Barta bounds for the even (1,0) level of charges 1 and 1 in a plane at R = 1.2

An electron in ℝ² has H = −½Δ − 1/r_A − 1/r_B in atomic units, with A and B fixed 1.2 apart. With ξ = (r_A+r_B)/1.2 and η = (r_B−r_A)/1.2, the even (1,0) state is f(ξ)g(η), where f has one node and g has no node. We enclose its energy E without any integral.

Bounds are rounded outwards (lower ones down, upper ones up). Gaps come from the printed bounds.

For E = −(25/18)p², 2r_Ar_B(H−E) acts on fg as the sum of
X = −(ξ²−1)∂² − ξ∂ + p²(ξ²−1) − 2.4ξ and Y = −(1−η²)∂² + η∂ + p²(1−η²).
X's second eigenvalue α and Y's lowest β grow with p and cancel at this level, so α + β ≥ 0 at some p proves E ≥ −(25/18)p². Barta's inequality, applied between the nodes, keeps them within the ranges of Xf/f and Yg/g for trial functions with the right numbers of nodes. These ratios have poles unless Xf and Yg vanish at the nodes.

From below, take p = 0.653, t = (ξ−1)/(ξ+1) in [0,1), and f = (ξ+1)^(1.34) e^(−0.653ξ)h(t). Then Xf/f has the term (1.306×1.84 − 2.4)ξ ≥ 0.00304, and the rest is −2.4200 − 1.1256t − [t(1−t)²h″ + (0.5 − 1.932t − 1.18t²)h′]/h. Put h = (t−0.226)exp(∫v dt) with v ≈ −0.0114, which makes Xf vanish at 0.226. That makes the rest
−0.2019 − 0.0084t + 0.0096t² − 0.0001t³,
whose turning and end values are −0.2019 at t = 0, −0.2038 at 0.44 and −0.2008 at 1. Adding the ξ term's 0.00304, α ≥ −0.201.
Put g = exp(∫v dη) with v = 0.21η. Then Yg/g = 0.4264 − 0.4264η² − (1−η²)(0.21 + 0.0441η²) + η(0.21η)
= 0.2164 − 0.0505η² + 0.0441η⁴,
whose turning and end values are 0.2164 at η = 0, 0.2019 at ±0.76 and 0.2100 at ±1. So β ≥ 0.201, α + β ≥ 0, and E ≥ −(25/18)(0.653)² ≥ −0.5923. Here and below, coefficients are shown rounded, but each step and value uses the exact ones.

From above, take p = 0.6511, and f = (ξ+1)^(1.343) e^(−0.6511ξ)h(t). Then Xf/f has the term (1.3022×1.843 − 2.4)ξ ≤ −0.0000454, and the rest is −2.4204 − 1.1321t − [t(1−t)²h″ + (0.5 − 1.9184t − 1.186t²)h′]/h. Put h = (t−0.22711)exp(∫v dt) with v ≈ −0.0116, which makes Xf vanish at 0.22711. That makes the rest
−0.2130 − 0.0095t + 0.0097t² − 0.0001t³,
whose turning and end values are −0.2130 at t = 0, −0.2153 at 0.50 and −0.2129 at 1. Adding the ξ term's −0.0000454, α ≤ −0.212.
Put g = exp(∫v dη) with v = 0.212η. Then Yg/g = 0.4239 − 0.4239η² − (1−η²)(0.212 + 0.0449η²) + η(0.212η)
= 0.2119 − 0.0449η² + 0.0449η⁴,
whose turning and end values are 0.2119 at η = 0, 0.2007 at ±0.71 and 0.2120 at ±1. So β ≤ 0.212, α + β ≤ 0, and E ≤ −(25/18)(0.6511)² ≤ −0.5887.

At p = 0.653, α's floor −0.201 becomes −0.49 with the node 0.226 at 0.216 and −0.34 with the node 0.226 at 0.236. At p = 0.653, β's floor 0.201 becomes 0.00 without the coefficient 0.21. Without (ξ+1)^(1.34), Xf/f would fall like −1.747ξ and give no bound.

Tuning p, the nodes and the polynomials in the two exponents, of the listed degrees in t and η, gives these bounds on E. It starts from a fit to the finite-difference results below. The slack is how far the floors lie under α and β at the true p.
degrees | lower | upper | gap/(−E) | slack under α, β | time
1, 0 | −0.629 | −0.555 | 13% | 0.0006, 0.2 | 50 ms
1, 2 | −0.5913 | −0.5889 | 0.41% | 0.0006, 0.006 | 60 ms
2, 4 | −0.590197 | −0.590121 | 0.013% | 2×10⁻⁵, 0.0001 | 60 ms
2, 6 | −0.590173 | −0.590146 | 0.0046% | 2×10⁻⁵, 4×10⁻⁶ | 70 ms
3, 8 | −0.5901687 | −0.5901672 | 0.00025% | 2×10⁻⁶, <10⁻⁶ | 80 ms

Finite differences, uncertified, give E ≈ −0.590168 and α = −β ≈ −0.2068, with f vanishing at t ≈ 0.227. At degree 2, the best Yg/g touches its floor at ±0.74 (weight 1.00), the weights being the Lagrange multipliers of the search for the highest floor. As a distribution these have ⟨η²⟩ = 0.55, against the true 0.53.